Casimir bounds for a Heisenberg magnet in a field on an infinite decorated chain of four sites per cell

Site i has spin sᵢ and spin vector Sᵢ (ħ = 1). H is the sum of h over all shifts of the site numbers by multiples of 4. Enclose the ground-state energy per cell, e₀, for
  h = S₁·S₂ + 3S₂·S₃ + 4S₂·S₄ + S₂·S₅ + S₂·S₆ + 3S₂·S₇ + 3S₄·S₇ − 12(S₁ᶻ + S₂ᶻ + S₃ᶻ + S₄ᶻ), with all spins 3/2

Bounds are rounded outwards (lower ones down, upper ones up). Percentages come from the rounded numbers as printed.

Giving each term its own lowest eigenvalue, e₀ ≥ −132. Larger blocks can do better, and the addition of angular momenta solves some of them. Translates of a term count as the same term.

If the spins of two groups of sites add up to p ≥ q, the scalar product of their spin vectors is at least −q(p + 1). Two groups of sites whose spins add up to p and q have, at total spin S, a scalar product of at least [S(S+1) − p(p+1) − q(q+1)]/2. When a block's field μ equals one of its allowed values of S, S(S+1)/2 − μS is least there. Allowing single bonds to take shares of the field, write h as the sum of the left sides in
  8(−S₁ᶻ) ≥ −12
  S₅·S₂ − 2(S₂ + S₅)ᶻ ≥ (6 − 2·(15/4))/2 − 4 = −19/4
  S₁·S₂ − 2(S₁ + S₂)ᶻ ≥ −19/4
  S₆·S₂ ≥ −(3/2)·(5/2) = −15/4
  2S₂·S₃ ≥ −2·(3/2)·(5/2) = −15/2
  S₂·S₃ − (S₂ + S₃)ᶻ ≥ (2 − 2·(15/4))/2 − 1 = −15/4
  4[S₂·S₄ − (S₂ + S₄)ᶻ] ≥ 4[(2 − 2·(15/4))/2 − 1] = −15
  3[S₂·S₇ − (S₂ + S₇)ᶻ] ≥ 3[(2 − 2·(15/4))/2 − 1] = −45/4
  S₇·S₄ − 2(S₄ + S₇)ᶻ ≥ −19/4
  2[S₇·S₄ − 3(S₄ + S₇)ᶻ] ≥ 2[(12 − 2·(15/4))/2 − 9] = −27/2
The shared terms add up: −8 − 1·2 − 1·2 = −12 for S₁ᶻ; −1·2 − 1·2 − 1 − 4 − 3 = −12 for S₂ᶻ; 2 + 1 = 3 for S₂·S₃; −1 − 3 − 1·2 − 2·3 = −12 for S₃ᶻ; −4 − 1·2 − 2·3 = −12 for S₄ᶻ; 1 + 2 = 3 for S₄·S₇. So e₀ ≥ −81.

Allowing stars (a site with some of its neighbours), write h as the sum of the left sides in
  5(−S₁ᶻ) ≥ −15/2
  (1/4)[S₂·S₃ − (S₂ + S₃)ᶻ] ≥ (1/4)[(2 − 2·(15/4))/2 − 1] = −15/16
  (5/4)[S₂·S₄ − 2(S₂ + S₄)ᶻ] ≥ (5/4)[(6 − 2·(15/4))/2 − 4] = −95/16
  (21/20)[S₂·S₇ − (S₂ + S₇)ᶻ] ≥ (21/20)[(2 − 2·(15/4))/2 − 1] = −63/16
  (3/5)[S₂·S₇ − 2(S₂ + S₇)ᶻ] ≥ (3/5)[(6 − 2·(15/4))/2 − 4] = −57/20
  3[S₇·S₄ − 2(S₄ + S₇)ᶻ] ≥ 3[(6 − 2·(15/4))/2 − 4] = −57/4
  S₂·(S₁ + S₅) − (7/2)(S₁ + S₂ + S₅)ᶻ ≥ (63/4 − 15/4 − 12)/2 − 49/4 = −49/4
  (7/5)[S₂·(S₃ + S₄) − (5/2)(S₂ + S₃ + S₄)ᶻ] ≥ (7/5)[(35/4 − 15/4 − 12)/2 − 25/4] = −273/20
  (17/20)S₂·(S₃ + S₄ + S₇) ≥ −(17/20)·(3/2)·(11/2) = −561/80
  (1/2)S₆·(S₂ + S₇ + S₈ + S₁₀ + S₁₁) ≥ −(1/2)·(3/2)·(17/2) = −51/8
Here −5 − 1·7 = −12 for S₁ᶻ; 1/4 + 7/5 + 17/20 + 1/2 = 3 for S₂·S₃; −1/4 − (5/4)·2 − 21/20 − (3/5)·2 − 1·(7/2) − (7/5)·(5/2) = −12 for S₂ᶻ; −1/4 − 21/20 − (3/5)·2 − 3·2 − (7/5)·(5/2) = −12 for S₃ᶻ; 5/4 + 7/5 + 17/20 + 1/2 = 4 for S₂·S₄; −(5/4)·2 − 3·2 − (7/5)·(5/2) = −12 for S₄ᶻ; 21/20 + 3/5 + 17/20 + 1/2 = 3 for S₂·S₇; (1/2)·2 = 1 for S₂·S₆. So e₀ ≥ −747/10 = −74.7.

Over all pairs of a group with total spin S, Σ Sᵢ·Sⱼ = [S(S+1) − Σ sᵢ(sᵢ+1)]/2. Allowing fully connected groups, write h as the sum of the left sides in
  4(−S₁ᶻ) ≥ −6
  S₇·S₄ − 2(S₄ + S₇)ᶻ ≥ −19/4
  (3/10)S₂·(S₃ + S₄) ≥ −(3/10)·(3/2)·4 = −9/5
  (6/5)[S₂·(S₃ + S₄) − (5/2)(S₂ + S₃ + S₄)ᶻ] ≥ (6/5)[(35/4 − 15/4 − 12)/2 − 25/4] = −117/10
  (1/2)[S₂·(S₁ + S₃ + S₅) − 4(S₁ + S₂ + S₃ + S₅)ᶻ] ≥ (1/2)[(20 − 15/4 − 99/4)/2 − 16] = −81/8
  (1/2)[S₂·(S₁ + S₄ + S₅) − 4(S₁ + S₂ + S₄ + S₅)ᶻ] ≥ −81/8
  2[S₂·S₄ + S₂·S₇ + S₄·S₇ − (5/2)(S₂ + S₄ + S₇)ᶻ] ≥ 2[(35/4 − 3·(15/4))/2 − 25/4] = −15
  S₂·S₆ + S₂·S₇ + S₆·S₇ ≥ (3/4 − 3·(15/4))/2 = −21/4
Here −4 − (1/2)·8 − (1/2)·8 = −12 for S₁ᶻ; 1 + 2 = 3 for S₄·S₇; −1·2 − (6/5)·(5/2) − (1/2)·4 − 2·(5/2) = −12 for S₃ᶻ, S₄ᶻ; 3/10 + 6/5 + 1/2 + 1 = 3 for S₂·S₃; 3/10 + 6/5 + 1/2 + 2 = 4 for S₂·S₄; −(6/5)·(5/2) − (1/2)·4 − (1/2)·4 − 2·(5/2) = −12 for S₂ᶻ; 1/2 + 1/2 = 1 for S₁·S₂, S₂·S₅; 2 + 1 = 3 for S₂·S₇. So e₀ ≥ −259/4 = −64.75. Allowing bipartite blocks (two groups with every bond between them) gains nothing.

For an upper bound, take the state, repeated every eight sites, with
  S₄ and S₂ coupled to spin 1 up, with scalar product −11/4 and ⟨S₂ᶻ⟩ = ⟨S₄ᶻ⟩ = 1/2
  S₇ + S₈ + S₁₁ (spin 9/2) and S₆ coupled to spin 3 up, with scalar product −33/4 and ⟨S₆ᶻ⟩ = −9/8, ⟨S₇ᶻ⟩ = ⟨S₈ᶻ⟩ = ⟨S₁₁ᶻ⟩ = 11/8
  S₅ᶻ = S₉ᶻ = 3/2
The moments follow from a rule: if spins p and q are coupled to total spin S with Sᶻ = S, the first has the mean z component [S(S+1) + p(p+1) − q(q+1)]/(2S + 2). In a group of sites at its largest spin p, Sᵢ acts as sᵢ/p times the group's spin, and an inner bond gives sᵢsⱼ. A bond between separate factors of the state gives ⟨Sᵢᶻ⟩⟨Sⱼᶻ⟩. Two cells give e₀ ≤ [(3/2)·(1/2) + 3·(1/2)·(11/8) + 4·(−11/4) + (1/2)·(3/2) + (1/2)·(−9/8) + 3·(1/2)·(11/8) + 3·(1/2)·(11/8) + (3/2)·(−9/8) + 3·(−11/4) + 4·(−11/4) + (−9/8)·(3/2) + (−9/8)·(1/2) + 3·(−11/4) + 3·(9/4) − 12·7]/2 = −1801/32 ≤ −56.2812.

Hence −64.75 ≤ e₀ ≤ −56.2812, a gap of 15% of the trial energy's depth below the spectrum's mean (at 0).